Temple and Schur bounds for Cu₄Fe₂ as an open chain of 6

Sites 1, 6 are Fe³⁺ (s = 5/2); sites 2, 3, 4, 5 are Cu²⁺ (s = 1/2). H = Σ J Sᵢ·Sⱼ over 5 bonds (model values, cm⁻¹):
J = 24 on 1–2
J = −24 on 3–4
J = 20 on 5–6
J = 10 on 2–3
J = 8 on 4–5
Bound E(S), the lowest energy of total spin S, and find the ground state's spin.

Bounds are rounded outwards (lower ones down, upper ones up), and the squared elements w and the terms of Schur's sum are rounded up. Errors and differences come from the printed numbers.

With S(…) summing spins, H is H₀ = 24 S₁·S₂ + 20 S₅·S₆ − 24 S₃·S₄ plus V = 10 S₂·S₃ + 8 S₄·S₅. If S(1,2), S(5,6), S(1,2,5,6) and S(3,4) have spins a, b, c and d, H₀ has Kambe's levels ε = 12 a(a+1) + 10 b(b+1) − 12 d(d+1) − 191. Piece by piece,
  10 S₂·S₃ ≥ −10×(1/2)×(1/2 + 1) = −7.5
  8 S₄·S₅ ≥ −8×(1/2)×(1/2 + 1) = −6
So V ≥ −7.5 − 6 = −13.5.

By Weyl, a sector's nth level is at least its nth ε − 13.5; ρ is this bound for n = 2. Its first Kambe state has ⟨H⟩ = η ≥ E, where each bond of V adds J × projection factors × the dot product of the groups it joins. V's squared elements w to other states follow from 6j symbols, and only nonzero ones are listed. Temple gives E ≥ η − Σw/(ρ − η) if η < ρ. The Schur complement gives E ≥ L if L < ρ and Σ w/(ε − 13.5 − L) ≤ η − L.

S = 5, 11 multiplets: (a, b, c, d) = (2, 2, 4, 1) at ε = −83, (2, 3, 4, 1) at −23, (2, 3, 5, 1) at −23, (3, 2, 4, 1) at −11, …
  η = −83 + 10×(−1/12)×(1/2)×4 + 8×(1/2)×(−1/12)×4 = −86, and ρ = −36.5.
  To (2, 3, 4, 1) at −23: w = 8²×1/72 < 0.88889
  To (2, 3, 5, 1) at −23: w = 8²×1/8 = 8
  To (3, 2, 4, 1) at −11: w = 10²×1/72 < 1.3889
  To (3, 2, 5, 1) at −11: w = 10²×1/8 = 12.5
  To (2, 3, 5, 0) at 1: w = 8²×5/48 < 6.6667
  To (3, 2, 5, 0) at 13: w = 10²×5/48 < 10.417
  Temple: E ≥ −86 − 39.86149/49.5 ≥ −86.806.
  Schur: L = −86.612 works, as 0.88889/50.112 + 8/50.112 + 1.3889/62.112 + 12.5/62.112 + 6.6667/74.112 + 10.417/86.112 ≤ 0.01774 + 0.15965 + 0.02237 + 0.20125 + 0.08996 + 0.12098 = 0.61195 ≤ 0.612.

S = 4, 15 multiplets: (a, b, c, d) = (2, 2, 3, 1) at ε = −83, (2, 2, 4, 1) at −83, (2, 2, 4, 0) at −59, (2, 3, 3, 1) at −23, …
  η = −83 + 10×(−1/12)×(1/2)×3 + 8×(1/2)×(−1/12)×3 = −85.25. The lowest ε is degenerate, so Weyl's E ≥ −96.5 stands.

S = 3, 16 multiplets: (a, b, c, d) = (2, 2, 2, 1) at ε = −83, (2, 2, 3, 1) at −83, (2, 2, 4, 1) at −83, (2, 2, 3, 0) at −59, …
  η = −83 + 10×(−1/12)×(1/2)×2 + 8×(1/2)×(−1/12)×2 = −84.5. The lowest ε is degenerate, so Weyl's E ≥ −96.5 stands.

S = 2, 16 multiplets: (a, b, c, d) = (2, 2, 1, 1) at ε = −83, (2, 2, 2, 1) at −83, (2, 2, 3, 1) at −83, (2, 2, 2, 0) at −59, …
  η = −83 + 10×(−1/12)×(1/2) + 8×(1/2)×(−1/12) = −83.75. The lowest ε is degenerate, so Weyl's E ≥ −96.5 stands.

Diagonalization certifies −86.53701 ≤ E(5) ≤ −86.53700. Errors from that upper end, relative to η − E ≈ −86 + 86.537 = 0.537, with Schur and Ritz keeping the lowest Kambe states exactly:
  Weyl: ≥ −96.5 (1855%)
  Temple: ≥ −86.806 (50%)
  1 state: ≥ −86.612 (14%), ≤ −86 (100%)
  3 states: ≥ −86.591 (10%), ≤ −86.143 (73%)
  5 states: ≥ −86.571 (6.3%), ≤ −86.330 (39%)
  10 states: ≥ −86.53704 (<0.01%), ≤ −86.53670 (0.056%)
Second-order perturbation theory, −86 − 0.88889/60 − 8/60 − 1.3889/72 − 12.5/72 − 6.6667/84 − 10.417/96 ≈ −86.5289, is too high by 1.5% of η − E.

For other spins Weyl gives E(0) ≥ −96.5 from (2, 2, 1, 1), E(1) ≥ −96.5 from (2, 2, 0, 1), E(6) ≥ −36.5 from (2, 3, 5, 1), and no less for the rest. Schur improves that to E(0) ≥ −83.077. That leaves S = 1, 2, 3, 4 and 5 open. With every sector diagonalized, E(5) ≤ −86.537 and any other spin has E ≥ −85.8503, so 5 is lowest, by at least 0.6867 cm⁻¹.